A biaxial molecular magnet of spin 5 in a tilted field: bounds from sums of squares

A giant spin has the anisotropy D S_z² + E′(S_x² − S_y²), with D = −1 and E′ = 0.1, so that z is its easy axis and x its hard one. The Zeeman field is (12, 0, 1). On the 11 states of S = 5, with [S_x, S_y] = iS_z,
H = 0.1 S_x² − 0.1 S_y² − S_z² − 12 S_x − S_z.
Bound the lowest eigenvalue E.

Bounds are rounded outwards (lower ones down, upper ones up). Gaps and percentages come from the printed numbers, unless stated otherwise.

A coherent state along the unit vector n has ⟨S_x²⟩ = 22.5 n_x² + 2.5, so ⟨H⟩ = 2.25 n_x² − 2.25 n_y² − 22.5 n_z² − 60 n_x − 5 n_z − 2.5. At n = (√0.8775, 0, 0.35), E ≤ −61.236. At the unrounded minimum the curvatures of ⟨H⟩/S are 4.075 and 10.99, so harmonic fluctuations would lower its −61.2370 by (√10.99 − √4.075)²/4, to −61.6572 (uncertified). With m the projection on the unrounded best n, the states m = 4 and 3 lie 7.53 and 16.0 above m = 5, and |⟨5|H|3⟩| ≈ 2.58. Mixing m ≥ 3 gives E ≤ −61.6496, m ≥ 1 gives E ≤ −61.6998 and m ≥ −3 gives E ≤ −61.7065.

Berezin–Lieb. H is an integral over coherent-state projectors, which resolve the identity, of a function found by S_x → 6 n_x and S_x² → 6·6.5 n_x² − 3. So E is at least that function's minimum on the sphere. The function is 3.9 n_x² − 3.9 n_y² − 39 n_z² − 72 n_x − 6 n_z + 3. Adding 43.68 (n² − 1) and completing squares, E ≥ 3 − 43.68 − 36²/47.58 − 3²/4.68 ≥ −69.842.

Real squares. Adding 1.18 times the Casimir S_x² + S_y² + S_z² = 30 gives H + 35.4 = 1.28 S_x² + 1.08 S_y² + 0.18 S_z² − 12 S_x − S_z. Completing each square, E ≥ −35.4 − 6²/1.28 − 0.5²/0.18 ≥ −64.914. Equality would need the sharp values S_x ≈ 4.69, S_y = 0 and S_z ≈ 2.78, against ΔS_y ΔS_z ≥ |⟨S_x⟩|/2 ≈ 2.345.

Complex squares are positive too, and bring in the commutators:
A = 1.24 S_x + 0.7 iS_y − 5.85, A†A = 1.5376 S_x² + 0.49 S_y² − 14.508 S_x − 0.868 S_z + 34.2225,
B = 0.14 S_z − 0.3 iS_y − 0.15, B†B = 0.09 S_y² + 0.0196 S_z² − 0.042 S_x − 0.042 S_z + 0.0225.
With 1.14 times the Casimir,
H + 34.2 = 1.24 S_x² + 1.04 S_y² + 0.14 S_z² − 12 S_x − S_z = A†A/1.24 + B†B/0.14 + r S_y² − 5.85²/1.24 − 0.15²/0.14,
where r = 1.04 − 0.7²/1.24 − 0.3²/0.14 ≈ 0.0020 > 0. So E ≥ −34.2 − 5.85²/1.24 − 0.15²/0.14 ≥ −61.960.

Diagonalization gives E ≤ −61.706521, which is about 0.470 below the best coherent state's −61.2370. Gaps are shares of that 0.470. The ground state's unrounded moments give ⟨A†A/1.24⟩ ≈ 0.15, ⟨B†B/0.14⟩ ≈ 0.10 and ⟨r S_y²⟩ ≈ 0.0030. The harmonic estimate is too high by 10%. The best sums of squares of polynomials of degree d in the spin give these bounds, beside the (uncertified) moments of their dual solutions. Each row has its own certificate, which isn't printed, so d = 1 can beat the rounded squares above.
d | operators | E ≥ | gap | ⟨S_x²⟩ | ⟨S_y²⟩ | ⟨S_z²⟩ | ⟨S_x⟩ | ⟨S_z⟩ | time
1 | 4 | −61.954888 | 53% | 22.44 | 1.08 | 6.49 | 4.70 | 1.16 | 20 ms
2 | 9 | −61.706535 | 0.0030% | 22.63 | 1.51 | 5.86 | 4.71 | 1.46 | 60 ms
exact | – | −61.706522 | – | 22.63 | 1.51 | 5.86 | 4.71 | 1.46 | –

For other spins, with the linear terms multiplied by S/5, the energy, that scale and each method's gap are below. The row S = 5 uses the figures above, and the others unrounded ones.
S | E ≤ | scale | Berezin–Lieb | real squares | d = 1 | d = 2
5/2 | −16.136 | 0.205 | 2239% | 753% | 134% | ≤0.01%
5 | −61.706 | 0.470 | 1731% | 682% | 53% | 0.0030%
10 | −241.116 | 0.926 | 1665% | 719% | 18% | ≤0.01%
20 | −953.278 | 1.76 | 1714% | 776% | 7.0% | ≤0.01%